Li₂He⁷⁺ as an equilateral triangle: a lower bound from the local energy of a combination of Slater functions

An electron moves around these fixed nuclei, with positions (x, y, z) in bohr:
  1: charge 2 at (0.452, 0, 0)
  2: charge 3 at (−0.067, 0.3, 0)
  3: charge 3 at (−0.067, −0.3, 0)
E is the ground-state energy. In atomic units, without the constant repulsion between the nuclei, H = −∇²/2 + V, where V is the sum over the nuclei of −(charge)/(distance from the nucleus). Write Δ for ∇².
A variational calculation with many Gaussians gives E ≈ −14.180 (computed). The task is to prove a lower bound without a basis set.

Terms that are alike share a coefficient, and are written as sums:
  Σ is over all the nuclei
  Σ_B is over nuclei 2 and 3
  Σ_K is over the pairs (1, 2) and (1, 3), 0.60 apart
  Σ_L is over the pair (2, 3), 0.60 apart
  Σ_T is over the triple (1, 2, 3)
Inside a sum, a, b and d are the electron's distances from the first, second and third nucleus. So |∇a| = 1 and Δa = 2/a, and c = ∇a·∇b is the cosine of the angle between the directions to the two nuclei. Also r² = x² + y² + z².

For a positive function P, which may have cusps but no kink across a surface, the local energy of φ = P is
  W = Hφ/φ = V − ΔP/(2P).
For any state ψ, integration by parts gives ⟨ψ|H − W|ψ⟩ = ∫|∇ψ − ψ∇φ/φ|²/2 ≥ 0, so E ≥ inf W (Barta's inequality). If P is a linear combination of fixed functions, W ≥ a given bound is one linear constraint on the coefficients for each point, so the best bound comes from linear programs, and needs no integrals. Only a few constraints are active. Adding a multiple of f to P changes W at the rate ((V − W)f − Δf/2)/P. The sum of these rates, weighted by the active constraints' Lagrange multipliers, is the rate at which the best bound starts to change, so it gives the coefficient's sign. The exception is an f that outgrows P far away, as a negative coefficient would then make P negative. Limits are for ε → 0⁺. Where W diverges, the constraint is that its leading coefficient is not negative, and the rates are those of that coefficient. The rates use the printed coefficients. Multipliers and optimized values are only computed. The multipliers add up to 1, apart from those where W diverges, and negligible ones are left out. “Proved” means that P > 0 and W ≥ the bound were verified for all configurations by interval arithmetic on boxes, with 1/r as a coordinate far away, and with each pole bounded through its coefficient. Proved bounds are rounded down, and the gaps and their percentages come from the bounds and E as printed.

Far away, W tends to −k²/2 if P falls off as exp(−kr), so the bound can only approach E if k ≤ √(−2E) ≈ 5.33. Start with equal orbitals on all the nuclei, P = Σ(exp(−4.9a)). At a nucleus, W has a pole with coefficient 4.9/P minus the charge. For one nucleus of each kind:
  nucleus 1: P ≈ 1.106, coefficient 2.430
  nucleus 2: P ≈ 1.106, coefficient 1.430
No pole is negative, and E ≥ −21.2 is proved, which leaves a gap of 7.0 to the computed E. W is lowest at (0.05, 0, 0), 0.32 from nuclei 2 and 3, which is constraint (1).

Each new term comes from a scan of simple ones, with exponents and constants sized from the variational calculation. Every candidate in turn is added, with all the coefficients roughly optimized, and is set aside if that fails or makes them very large. One of the rest is picked by how close its bound comes to the computed E, with a penalty for a long formula. The other candidates shown are sampled afterwards, favouring those that gain, but leaving out any that beat it or nearly tie. Pairs of the candidates shown are tried too, though some may be skipped. A pair is kept only if it looks clearly better than those tried that include the term picked and have no tiny coefficient. The search also tries dropping a term that it added earlier. These tries are reported only when they are adopted.

Round 1. About 80 candidates are tried for a term βf, including these:
  f = Σ_L(exp(−2.45a − 2.45b)), Δf = Σ_L((−4.9/a − 4.9/b + 12.005(1 + c)) exp(−2.45a − 2.45b)).
  f = Σ_L(exp(−4.9b)/(0.3 + a) + exp(−4.9a)/(0.3 + b)), Δf = Σ_L((−9.8/(a(0.3 + b)) + 24.01/(0.3 + b) − 2/(b(0.3 + b)²) + 9.8c/(0.3 + b)² + 2/(0.3 + b)³) exp(−4.9a) + (−9.8/(b(0.3 + a)) + 24.01/(0.3 + a) − 2/(a(0.3 + a)²) + 9.8c/(0.3 + a)² + 2/(0.3 + a)³) exp(−4.9b)).
  f = Σ_K((b² − a²) exp(−10b)), Δf = Σ_K((20a²/b − 60b − 100a² + 40ac + 100b²) exp(−10b)).
  f = exp(−4.9√(0.1 + r²)), Δf = (24.01r²/(0.1 + r²) + 4.9r²/((0.1 + r²)√(0.1 + r²)) − 14.7/√(0.1 + r²)) exp(−4.9√(0.1 + r²)).
  f = Σ_L((a² − b²) exp(−10a) + (b² − a²) exp(−10b)), Δf = Σ_L((−60a + 20b²/a + 100a² − 100b² + 40bc) exp(−10a) + (20a²/b − 60b − 100a² + 40ac + 100b²) exp(−10b)).
  f = Σ_L((a − b) exp(−4.9a) + (b − a) exp(−4.9b)), Δf = Σ_L((2/a − 9.8(a − b)/a − 2/b + 9.8(c − 1) + 24.01(a − b)) exp(−4.9a) + (−2/a + 2/b − 9.8(b − a)/b + 9.8(c − 1) + 24.01(b − a)) exp(−4.9b)).
With all the coefficients optimized again:
  f | rate at (1) | best β | bound
  Σ_L(exp(−2.45a − 2.45b)) | 4.2 | 4.6 | −17.6
  Σ_L(exp(−4.9b)/(0.3 + a) + exp(−4.9a)/(0.3 + b)) | 11 | 0.72 | −19.5
  Σ_K((b² − a²) exp(−10b)) | 1.5 | 0.63 | −20.3
  exp(−4.9√(0.1 + r²)) | 7.6 | 2.9 | −16.6
  Σ_L((a² − b²) exp(−10a) + (b² − a²) exp(−10b)) | 1.6 | 0.63 | −20.2
  Σ_L((a − b) exp(−4.9a) + (b − a) exp(−4.9b)) | 6.4 | 0.72 | −17.6
Keep exp(−4.9√(0.1 + r²)), so that P = Σ(exp(−4.9a)) + β exp(−4.9√(0.1 + r²)).
With β = 2.9, E ≥ −16.6 is proved, which leaves a gap of 2.4.
At the optimum, the active constraints are:
  (1) (0.2, 0.29, 0), 0.27 from nucleus 2: multiplier 0.87
  (2) (0, 0.23, 0), 0.097 from nucleus 2: multiplier 0.13

Round 2. About 80 candidates are tried for a term γf, including these:
  f = Σ_K(exp(−3.92a − 0.98b)), Δf = Σ_K((−7.84/a − 1.96/b + 0.9604(17 + 8c)) exp(−3.92a − 0.98b)).
  f = Σ_K((b − a) exp(−4.9b)), Δf = Σ_K((−2/a + 2/b − 9.8(b − a)/b + 9.8(c − 1) + 24.01(b − a)) exp(−4.9b)).
  f = Σ_T((a + b + d) exp(−1.7a − 1.7b − 1.7d)).
  f = Σ_K(exp(−0.98a − 3.92b)), Δf = Σ_K((−1.96/a − 7.84/b + 0.9604(17 + 8c)) exp(−0.98a − 3.92b)).
With all the coefficients optimized again:
  f | rates at (1), (2) | weighted sum | best γ | bound
  Σ_K(exp(−3.92a − 0.98b)) | 0.48, −2.7 | 0.067 | no gain (meaning under about 1% of what is left to gain)
  Σ_K((b − a) exp(−4.9b)) | 2.6, −2.3 | 2.0 | 0.43 | −15.75
  Σ_T((a + b + d) exp(−1.7a − 1.7b − 1.7d)) | 0.46, −1.7 | 0.18 | no gain
  Σ_K(exp(−0.98a − 3.92b)) | 1.9, 3.3 | 2.1 | 1.7 | −15.27
Keep Σ_K(exp(−0.98a − 3.92b)), so that P = Σ(exp(−4.9a)) + β exp(−4.9√(0.1 + r²)) + γ Σ_K(exp(−0.98a − 3.92b)).
With γ = 1.6 and β = 3.4, E ≥ −15.28 is proved, which leaves a gap of 1.1.
At the optimum, the active constraints are:
  (1) (0.32, 0.15, 0.23), 0.30 from nucleus 1: multiplier 0.59
  (2) (−0.19, 0.19, 0), 0.17 from nucleus 2: multiplier 0.41

Round 3. About 80 candidates are tried for a term δf, including these:
  f = Σ_K((a − b) exp(−4.9a)), Δf = Σ_K((2/a − 9.8(a − b)/a − 2/b + 9.8(c − 1) + 24.01(a − b)) exp(−4.9a)).
  f = Σ_K(a exp(−4.9b)), Δf = Σ_K((2/a − 9.8a/b + 24.01a − 9.8c) exp(−4.9b)). It outgrows P far away, so δ ≥ 0.
  f = x² exp(−4.9√(0.1 + r²))/(0.1 + r²), Δf = (2/(0.1 + r²) − 34.3x²/((0.1 + r²)√(0.1 + r²)) − 14x²/(0.1 + r²)² + 24.01r²x²/(0.1 + r²)² + 24.5r²x²/((0.1 + r²)²√(0.1 + r²)) + 8r²x²/(0.1 + r²)³) exp(−4.9√(0.1 + r²)).
  f = Σ_T((a + b + d) exp(−1.7a − 1.7b − 1.7d)).
  f = Σ_K(ab exp(−5a − 5b)), Δf = Σ_K((2a/b + 2b/a − 10a(2 + c) − 10b(2 + c) + 2c + 50ab(1 + c)) exp(−5a − 5b)).
With all the coefficients optimized again:
  f | rates at (1), (2) | weighted sum | best δ | bound
  Σ_K((a − b) exp(−4.9a)) | 1.2, −0.031 | 0.70 | 0.41 | −15.06
  Σ_K(a exp(−4.9b)) | −0.73, 0.97 | −0.033 | no gain
  x² exp(−4.9√(0.1 + r²))/(0.1 + r²) | 0.43, 0.27 | 0.36 | 0.81 | −15.11
  Σ_T((a + b + d) exp(−1.7a − 1.7b − 1.7d)) | 0.50, −0.31 | 0.17 | no gain
  Σ_K(ab exp(−5a − 5b)) | 0.050, −0.0065 | 0.027 | 5.5 | −15.19
Keep Σ_K((a − b) exp(−4.9a)), so that P = Σ(exp(−4.9a)) + β exp(−4.9√(0.1 + r²)) + γ Σ_K(exp(−0.98a − 3.92b)) + δ Σ_K((a − b) exp(−4.9a)).
With δ = 0.4, γ = 0.5 and β = 2.4, E ≥ −15.08 is proved, which leaves a gap of 0.90.

Round 4. So far k = 4.9. Try other values in P = Σ(exp(−ka)) + β exp(−k√(0.1 + r²)) + γ Σ_K(exp(−0.2ka − 0.8kb)) + δ Σ_K((a − b) exp(−ka)), optimizing the coefficients for each:
  k = 3.8: −18.08
  k = 4.2: −16.51
  k = 4.6: −15.62
  k = 4.9: −15.06
  k = 5: −15.09
  k = 5.3: −15.85
So k stays at 4.9.

Round 5. About 80 candidates are tried for a term ηf, including these:
  f = Σ_K((b − a) exp(−4.9b)).
  f = Σ_K(b exp(−4.9a)), Δf = Σ_K((2/b − 9.8b/a + 24.01b − 9.8c) exp(−4.9a)). It outgrows P far away, so η ≥ 0.
  f = z² exp(−10√(0.1 + r²)), Δf = (2 + 100r²z²/(0.1 + r²) + 10r²z²/((0.1 + r²)√(0.1 + r²)) − 70z²/√(0.1 + r²)) exp(−10√(0.1 + r²)).
  f = Σ_L(exp(−4.9b)/(1 + a) + exp(−4.9a)/(1 + b)), Δf = Σ_L((−9.8/(a(1 + b)) + 24.01/(1 + b) − 2/(b(1 + b)²) + 9.8c/(1 + b)² + 2/(1 + b)³) exp(−4.9a) + (−9.8/(b(1 + a)) + 24.01/(1 + a) − 2/(a(1 + a)²) + 9.8c/(1 + a)² + 2/(1 + a)³) exp(−4.9b)).
  f = Σ_L(ab exp(−2.45a − 2.45b)), Δf = Σ_L((2a/b + 2b/a − 4.9a(2 + c) − 4.9b(2 + c) + 2c + 12.005ab(1 + c)) exp(−2.45a − 2.45b)). It outgrows P far away, so η ≥ 0.
  f = Σ_L((a² − b²) exp(−10a) + (b² − a²) exp(−10b)).
  f = Σ_L((a − b) exp(−4.9a) + (b − a) exp(−4.9b)).
With all the coefficients optimized again:
  f | best η | bound
  Σ_K((b − a) exp(−4.9b)) | −0.14 | −15.03
  Σ_K(b exp(−4.9a)) | no gain
  z² exp(−10√(0.1 + r²)) | −8.6 | −14.99
  Σ_L(exp(−4.9b)/(1 + a) + exp(−4.9a)/(1 + b)) | 0.14 | −15.00
  Σ_L(ab exp(−2.45a − 2.45b)) | no gain
  Σ_L((a² − b²) exp(−10a) + (b² − a²) exp(−10b)) | 0.33 | −14.83
  Σ_L((a − b) exp(−4.9a) + (b − a) exp(−4.9b)) | 0.49 | −14.73
Keep Σ_L((a − b) exp(−4.9a) + (b − a) exp(−4.9b)), so that P = Σ(exp(−4.9a)) + β exp(−4.9√(0.1 + r²)) + γ Σ_K(exp(−0.98a − 3.92b)) + δ Σ_K((a − b) exp(−4.9a)) + η Σ_L((a − b) exp(−4.9a) + (b − a) exp(−4.9b)).
With η = 0.5, δ = 0.4, γ = 0.82 and β = 1.7, E ≥ −14.76 is proved, which leaves a gap of 0.58.
At the optimum, the active constraints are:
  (1) (0.25, 0.25, 0.38), 0.50 from nuclei 1 and 2: multiplier 0.77
  (2) (−0.25, 0.35, 0), 0.19 from nucleus 2: multiplier 0.18
  (3) (0.66, 0, 0), 0.21 from nucleus 1: multiplier 0.05

Round 6. About 80 candidates are tried for a term ζf, including these:
  f = exp(−10√(0.1 + r²)), Δf = (100r²/(0.1 + r²) + 10r²/((0.1 + r²)√(0.1 + r²)) − 30/√(0.1 + r²)) exp(−10√(0.1 + r²)).
  f = r² exp(−4.9√(0.1 + r²)), Δf = (6 + 24.01r⁴/(0.1 + r²) + 4.9r⁴/((0.1 + r²)√(0.1 + r²)) − 34.3r²/√(0.1 + r²)) exp(−4.9√(0.1 + r²)). It outgrows P far away, so ζ ≥ 0.
  f = Σ_B(a exp(−4.9a)), Δf = Σ_B((2/a − 19.6 + 24.01a) exp(−4.9a)). It outgrows P far away, so ζ ≥ 0.
  f = exp(−4.9√(0.5 + r²)), Δf = (24.01r²/(0.5 + r²) + 4.9r²/((0.5 + r²)√(0.5 + r²)) − 14.7/√(0.5 + r²)) exp(−4.9√(0.5 + r²)).
  f = r² exp(−4.9√(0.5 + r²)), Δf = (6 + 24.01r⁴/(0.5 + r²) + 4.9r⁴/((0.5 + r²)√(0.5 + r²)) − 34.3r²/√(0.5 + r²)) exp(−4.9√(0.5 + r²)). It outgrows P far away, so ζ ≥ 0.
With all the coefficients optimized again:
  f | rates at (1), (2), (3) | weighted sum | best ζ | bound
  exp(−10√(0.1 + r²)) | −0.11, −0.13, −0.054 | −0.11 | −2.7 | −14.50
  r² exp(−4.9√(0.1 + r²)) | 0.22, −0.057, 0.054 | 0.16 | 1.0 | −14.66
  Σ_B(a exp(−4.9a)) | 0.51, 0.12, −0.36 | 0.40 | 0.25 | −14.69
  exp(−4.9√(0.5 + r²)) | 0.14, −0.081, −0.043 | 0.091 | 3.2 | −14.57
  r² exp(−4.9√(0.5 + r²)) | 0.038, −0.035, 0.017 | 0.024 | 1.1 | −14.72
Keep exp(−10√(0.1 + r²)), so that P = Σ(exp(−4.9a)) + β exp(−4.9√(0.1 + r²)) + γ Σ_K(exp(−0.98a − 3.92b)) + δ Σ_K((a − b) exp(−4.9a)) + η Σ_L((a − b) exp(−4.9a) + (b − a) exp(−4.9b)) + ζ exp(−10√(0.1 + r²)).
With ζ = −2.7, η = 0.46, δ = 0.38, γ = 0.88 and β = 2.14, E ≥ −14.51 is proved, which leaves a gap of 0.33.

In all, P = Σ(exp(−4.9a)) + 2.14 exp(−4.9√(0.1 + r²)) + 0.88 Σ_K(exp(−0.98a − 3.92b)) + 0.38 Σ_K((a − b) exp(−4.9a)) + 0.46 Σ_L((a − b) exp(−4.9a) + (b − a) exp(−4.9b)) − 2.7 exp(−10√(0.1 + r²))
gives E ≥ −14.51. The gap is 2.3% of the binding energy, −E.